Effective mass along ∇z from the ground state's density, in a hexagonal lattice with space group P3̄m1

In the infinite continuum, H = −∇² + (∇²√ρ)/√ρ has ground state √ρ, where

ρ = 1 + 0.15 C₁ + 0.15 C₂
C₁ = cos z
C₂ = cos(x − z) + cos(y + z) + cos(x − y + z)

The coordinates are the phases of the reciprocal basis vectors, in which ∇² = ∂x² + ∂x∂y + ∂y² + 0.5∂z². For small k along ∇z the lowest band is φ|k|². Bound φ = m/m*, which is also a mean-field condensate's superfluid fraction at this density.

Bounds are rounded outwards (lower ones down, upper ones up). Percentages come from the printed numbers.

For periodic u, the state √ρ exp(iκ(z + u)) has energy κ²J, where J = ⟨ρ|∇(z + u)|²⟩ is a mean over the cell. The best u is exact to order κ², so φ = min J/0.5. Term by term, 0.4 ≤ ρ ≤ 1.6, so φ ≥ 0.4. By Cauchy–Schwarz, any conserved current also gives a lower bound. A uniform one gives φ ≥ 1/⟨1/ρ⟩ ≥ 0.95, and straight streamlines (Leggett) the mean of each line's harmonic mean, φ ≥ 0.95. At fixed z, ρ averages to 1 + 0.15 cos z, so the best u(z) gives the harmonic mean of that, φ ≤ 0.989.

Any u has a residual r = ∇·ρ∇(z + u), and correcting it would lower J by exactly ⟨r (−∇·ρ∇)⁻¹ r⟩. Replacing ρ there by its extremes puts the minimum between J − R/0.4 and J − R/1.6, where R = ⟨r (−∇²)⁻¹ r⟩. These seven waves are needed, with −∇²f = tf:

wave | t | mean square
f₁ = sin z | 0.5 | 1/2
f₂ = sin(x − z) − sin(y + z) − sin(x − y + z) | 1.5 | 3/2
f₃ = sin x − sin y − sin(x − y) | 1 | 3/2
f₄ = sin 2z | 2 | 1/2
f₅ = sin(x + 2z) − sin(y − 2z) − sin(x − y − 2z) | 3 | 3/2
f₆ = sin(x − 2z) − sin(y + 2z) − sin(x − y + 2z) | 3 | 3/2
f₇ = sin(2x − 2z) − sin(2y + 2z) − sin(2x − 2y + 2z) | 6 | 3/2

∇z·∇C₁ = −0.5 f₁ and ∇z·∇C₂ = 0.5 f₂. So u = 0 has r = −0.075 f₁ + 0.075 f₂ and R = 0.075²×(1/2)/0.5 + 0.075²×(3/2)/1.5 ≈ 0.01125, giving 0.943 ≤ φ ≤ 0.986, which gains nothing from below. Next vary u in f₁ and f₂.

−∇·(C₁∇f₁) = (1/2) f₄
−∇·(C₂∇f₁) = −(1/2) f₆
−∇·(C₁∇f₂) = (1/2) f₃ + f₆
−∇·(C₂∇f₂) = −(3/2) f₅ + (3/2) f₇

With coefficients c₁ and c₂, J = 0.5 + 0.075 c₁ − 0.225 c₂ + 0.25 c₁² + 2.25 c₂². Near its minimum, u = −0.15 f₁ + 0.05 f₂ has J ≈ 0.48875 and
r = −0.00375 f₃ + 0.01125 f₄ + 0.01125 f₅ − 0.01875 f₆ − 0.01125 f₇.
Then R ≈ 0.000323 (its largest parts being 54% from f₆, 20% from f₅ and 9.8% from f₇), so 0.9758 ≤ φ ≤ 0.9771. The best u has the symmetry of ∇z·∇ρ, and all such waves up to a cutoff give:

symmetrized waves in u | J/0.5 ≤ | φ ≥ | φ ≤ | width/(1 − φ) | time
4 with t ≤ 1.5 | 0.9775 | 0.9759 | 0.9771 | 5.2% | 0.9 ms
9 with t ≤ 4 | 0.97690 | 0.97666 | 0.97685 | 0.82% | 0.8 ms
21 with t ≤ 7.5 | 0.976802 | 0.976785 | 0.976798 | 0.056% | 0.9 ms
47 with t ≤ 13.5 | 0.97679440 | 0.97679390 | 0.97679428 | 0.0016% | 1 ms

So 1.02375701 ≤ m*/m ≤ 1.02375742. Second order in ρ − 1 gives 1 − 0.01125/0.5, which is provably too high, by about 3.0% of 1 − φ. Along ∇x, φ lies in [0.9884, 0.9885], so that direction is lighter.

Changing the modulation gives:

ρ | second order | certified φ
1 + 0.075 C₁ + 0.075 C₂ | 0.9944 | [0.9943, 0.9944]
1 + 0.15 C₂ | 0.9888 | [0.9885, 0.9886]
1 + 0.15 C₁ | 0.9888 | [0.9886, 0.9887]